Onsager's bound for 110 line charges in a round harmonic trap

110 classical line charges (or point vortices) move in a plane: 40 of kind A (charge q = 1, stiffness s = 1), 50 of kind B (charge q = 1, stiffness s = 2), 8 of kind C (charge q = 2, stiffness s = 4) and 12 of kind D (charge q = 1, stiffness s = 6). A pair at distance r has the energy −qq′ ln r, and the trap gives each particle qsρ²/2, where ρ is its distance from the centre. Enclose the lowest energy E₀.

Bounds are rounded outwards (lower ones down, upper ones up). Percentage gaps come from the printed bounds.

Onsager's idea is to smear each charge over a disc of radius a. By Newton's theorem that can only lower the repulsions, and it adds the self-energy q²(1/8 − ½ ln a). The result is a charged fluid, whose energy is convex in its density, so it can't lie below the fluid's equilibrium.

The fluid. A layer that encloses the charge y balances at ρ² = y/s, and adds (y/2)(1 − ln(y/s)) per unit charge, whose integral is y²(3/8 − ¼ ln(y/s)). Stiffer kinds lie inside, with empty gaps between them.
kind | y | ρ | energy
D | 0 to 12 | 0 to 1.414 | 29.05
C | 12 to 28 | 1.732 to 2.646 | −101.85
B | 28 to 78 | 3.742 to 6.245 | −3067.52
A | 78 to 118 | 8.832 to 10.863 | −7040.20
The total is −10180.52.

Smearing also raises a particle's trap energy by (1/4)qsa². The two costs are least at a² = q/s, when the disc has the fluid's density, and then total q²(3/8 − ½ ln a). The table uses the unrounded a.
kind | a | cost each | cost in all
A | 1 | 0.375 | 15.00
B | 0.7071 | 0.54829 | 27.41
C | 0.7071 | 2.19315 | 17.55
D | 0.4082 | 0.82294 | 9.88
Subtracting 69.84 gives E₀ ≥ −10250.36.

The best of 137 numerical descents gives −10250.36 ≤ E₀ ≤ −10248.07. Its particles lie at these ρ:
kind | fluid | crystal | 2a | median distance to the nearest particle of any kind
A | 8.83–10.86 | 20 at 9.73–9.74, 20 at 10.01 | 2.00 | 1.57
B | 3.74–6.24 | 22 at 4.36–4.40, 28 at 5.63–5.65 | 1.41 | 1.25
C | 1.73–2.65 | 8 at 2.17–2.18 | 1.41 | 1.14
D | 0.00–1.41 | 3 at 0.40–0.46, 9 at 1.02–1.11 | 0.82 | 0.72

Overlapping discs account for 10.8% of the gap (uncertified, from unrounded values): 40 AA pairs within 2.00, the closest at 1.57 (8.9%); 76 BB pairs within 1.41, the closest at 1.24 (1.4%) and 17 DD pairs within 0.82, the closest at 0.67 (0.5%). The rest is the smeared crystal's energy above the fluid's. Relative to Σq² = 134, the gap is 1.7%. Other shapes, each at its best size, do no better:
smearing | lower bound | gap
hollow rings | −10256.83 | 6.5%
Gaussian clouds | −10252.95 | 3.6%
discs of one radius, 0.697 | −10254.98 | 5.2%